How much frustration a ferromagnet on a bond-depleted face-centred cubic lattice survives, J = (J₁, −1, −1)

Spins 1/2 sit on an infinite face-centred cubic lattice with 1/4 of its bonds removed. Its 3D cell has four sites (A1 to A3, B), and A2(1,0,−1) is A2 shifted by (1,0,−1) cells. Each cell's 18 bonds form three symmetry classes:
class 1, J₁ > 0: A1–A2, A1–A2(1,0,−1), A1–A3, A1–A3(1,−1,0), A2–A3, A2–A3(0,−1,1) (making sheets)
class 2, J₂ = −1: A1–B, A1–B(0,−1,−1), A2–B, A2–B(−1,−1,0), A3–B, A3–B(−1,0,−1) (making separate nets)
class 3, J₃ = −1: A1–A2(1,0,0), A1–A2(0,0,−1), A1–A3(1,0,0), A1–A3(0,−1,0), A2–A3(0,−1,0), A2–A3(0,0,1) (making a connected net)
H = Σ J Sᵢ·Sⱼ counts each bond once, with ħ = 1. Bound J₁*, the largest J₁ at which the fully polarized state is a ground state.

Bounds are rounded outwards (lower ones down, upper ones up), and a tiny safety margin can shift even round values. Gaps and percentages come from the printed bounds.

Let p₁, p₂, p₃ average the singlet projector Π = 1/4 − S·S by class. A cell's energy exceeds the polarized state's by −6J₁p₁ + 6p₂ + 6p₃. Three spins obey aΠ₁₂ + bΠ₂₃ ≥ Π₁₃/(1/a + 1/b) for a, b > 0, like conductances in series. The path A1–B–A2 spans a class-1 bond. Sharing each ferromagnetic coupling among that path's symmetry copies gives 1/2 to each of its two class-2 bonds. So J₁* ≥ 1/(2 × 2) = 1/4.

To test a magnon, tilt the spins by small angles proportional to u = 0, −1, 1, 0 on A1, A2, A3, B, changing sign with each step along the second or third axis. A bond's Π is then proportional to (Δu)², and by class Σ(Δu)² is 4 × 1² + 2 × 2² = 12, 4 × 1² = 4 and 4 × 1² = 4. So J₁* ≤ (4 + 4)/12 = 2/3 < 0.667.

Each of these optimized states lies below the polarized one for J₁ over its entry, by interval arithmetic.
state | J₁* ≤
eight unentangled spins, repeated by (1,1,0) (1,0,1) (0,1,1), with p₁ = 0.15 | 0.711
one 16-site cluster, repeated by (1,1,−2) (1,0,1) (0,1,1), with p₁ = 0.21 | 0.707
one 16-site cluster joined by one 4-site and four 3-site gates, repeated by (1,1,1) (1,1,−1) (1,−1,1), with p₁ = 0.02 | 0.671
A search for compact bound states of two, three or four magnons found none that beats one magnon.

Spread the coefficients of −6J₁p₁ + 6p₂ + 6p₃ over a cluster to make an operator W, perhaps with added terms whose weights cancel over equivalent places. If W ≥ 0, then summing its symmetry copies shows that no state lies below the polarized one, so J₁* ≥ J₁. Here are six of 50 clusters tried with tuned weights, each the best trade-off of bound and simplicity in its size range, except V, picked as a weaker contrast:
I, a tetrahedron with two of its 21 neighbours: A1, A2, A3, B, A1(−1,0,0), A3(0,−1,0)
II, a tetrahedron with three of its 21 neighbours and one further site: A1, A2, A3, B, A1(−1,0,0), A2(0,0,−1), A3(0,−1,0), B(−1,−1,−1)
III, A1 with its ten neighbours: A1, B, B(0,−1,−1), A2, A3, A2(1,0,−1), A3(1,−1,0), A2(1,0,0), A2(0,0,−1), A3(1,0,0), A3(0,−1,0)
IV, A1 with its ten neighbours and two further sites: A1, B, B(0,−1,−1), A2, A3, A2(1,0,−1), A3(1,−1,0), A1(1,0,0), A1(−1,0,0), A2(1,0,0), A2(0,0,−1), A3(1,0,0), A3(0,−1,0)
V, B with its six neighbours and six further sites: B, A1, A2, A3, A1(0,1,1), A2(1,1,0), A3(1,0,1), A1(0,1,0), A1(0,0,1), A2(1,0,0), A2(0,1,0), A3(1,0,0), A3(0,0,1)
VI, A1 with its ten neighbours and four further sites: A1, B, B(0,−1,−1), A2, A3, A2(1,0,−1), A3(1,−1,0), A1(1,0,0), A1(−1,0,0), B(1,0,0), B(−1,−1,−1), A2(1,0,0), A2(0,0,−1), A3(1,0,0), A3(0,−1,0)
The table has the best J₁ at which a search by Newton's method certified each, to 0.001, with the number of free weights in brackets.
cluster | sites | equal weights | tuned weights | added pair terms | added four-site terms | gap relative to 0.667 | seconds
I | 6 | 0.465 | 0.604 (4) | none free | 0.612 (10) | 8.2% | 0.2
II | 8 | 0.616 | none free | none free | none free | 7.6% | 0.2
III | 11 | 0.465 | 0.621 (4) | none free | 0.627 (10) | 6.0% | 3
IV | 13 | 0.528 | 0.630 (6) | 0.631 (8) | not run | 5.4% | 5
V | 13 | 0.499 | 0.583 (1) | none free | not run | 13% | 2
VI | 15 | 0.628 | 0.631 (8) | 0.632 (12) | not run | 5.2% | 23

At J₁ = 0.63, number the sites of VI from 1 to 15 and share out these weights evenly:
Π, class 1, total −3.78: −1.93 over 1–4, 1–5, 1–6, 1–7; −0.68 over 4–5, 6–7; −0.59 over 8–12, 8–14, 9–13, 9–15; −0.58 over 12–14, 13–15
Π, class 2, total 6: 1.77 over 1–2, 1–3; 3.28 over 2–4, 2–5, 3–6, 3–7; 0.32 over 8–10, 9–11; 0.63 over 10–12, 10–14, 11–13, 11–15
Π, class 3, total 6: 2.91 over 1–12, 1–13, 1–14, 1–15; 1.16 over 4–9, 5–9, 6–8, 7–8; 1.93 over 4–15, 5–13, 6–14, 7–12
Interval Cholesky factorization proves W ≥ 0.00068 outside the polarized multiplet, where it vanishes, so J₁* ≥ 0.63. The table's 0.631 comes from a separate certificate at that J₁, with the weights tuned to seven decimals.

The best lower bound is the table's entry for VI with added pair terms, whose certificate isn't printed. So 0.632 ≤ J₁* ≤ 0.667. Cluster VI closes 92% of the distance from 0.25 to 0.667. No state tried beats the single magnon's 0.667, but the bounds leave room for one.